Proving the ground-state spin of bicyclo[3.1.0]hexatriene as a site energy varies

The molecule is C₆H₄, with the SMILES C1=CC2=CC2=C1. Its six carbons, numbered in that order, have one π orbital each, and the seven bonds are 1–2–3–4–5–6, 1–6 and 3–5. The Hamiltonian is H = −t Σ hᵢⱼ + U Σ nᵢ↑nᵢ↓, where hᵢⱼ = Σσ (c†ᵢσ cⱼσ + h.c.) hops along a bond. Here t = 1 and U = 2, so energies are in units of t.

Let H(λ) be this Hamiltonian with the energy of atom 4 lowered by λ. E(S) is the finite model's lowest energy with six electrons and total spin S. Which spin is lowest at each point of 3 ≤ λ ≤ 6?

Lower bounds are rounded down, intervals where the spin is proved are rounded inwards, and those that contain a crossing outwards. Percentages come from the printed intervals.

Values on a grid prove nothing in between, but each E is a minimum of functions linear in λ, and so is concave. It therefore lies above the chord through any two lower bounds, between their points, and below the straight line ⟨H(λ)⟩ of any one trial state, whose slope is that state's occupation of the shifted sites, with a minus sign. The lower bounds below come from verified Cholesky factorizations (the numbers of multiplets are 175 for S = 0 and 189 for S = 1; 0.1 s in all), and the lines from the lowest state at each point, rounded upwards.

λ | E(0) ≥ | line above E(0) | E(1) ≥ | line above E(1) | other spins ≥
3 | −9.1514 | −4.5828 − 1.5228λ | −8.9167 | −3.7139 − 1.7342λ | −6.6938
4.5 | −11.6525 | −3.6328 − 1.7821λ | −11.6480 | −3.1717 − 1.8835λ | −9.2724
5 | −12.5565 | −3.3985 − 1.8315λ | −12.5963 | −3.0535 − 1.9085λ | −10.1888
6 | −14.4230 | −3.0527 − 1.895λ | −14.5223 | −2.8806 − 1.9402λ | −12.0691

The lines above E(0) from λ = 3 and 4.5 meet at λ ≈ 3.6637, at a height of −10.1619. The nearest rival chord, under E(1), is at −10.1252 there and clears both ends too, so S = 0 on that whole interval. Between λ = 4.5 and 5, the chord under E(1) minus the line −3.6328 − 1.7821λ above E(0) goes from 0.00425 to −0.0530, which gives S = 0 from 4.5 up to 4.537. Between λ = 5 and 4.5, the chord under E(0) minus the line −3.0535 − 1.9085λ above E(1) goes from 0.0395 to −0.01075, which gives S = 1 from 5 down to 4.607. The points were chosen one at a time, each near the middle of a long stretch that was still open. Using every interval's chords and the lines from its two ends, they decide this much:

point added | proved | share of the range left open
3 and 6 | S = 0 on (3, 3.67); S = 1 on (5.47, 6) | 60%
5 | S = 0 on (3, 3.73); S = 1 on (4.81, 6) | 36%
4.5 | S = 0 on (3, 4.537); S = 1 on (4.567, 6) | 1.0%

The singlet and the triplet cross somewhere in 4.537 ≤ λ ≤ 4.567. At λ = 4.5 their lines' slopes are −1.7821 and −1.8835, so raising λ favours the triplet.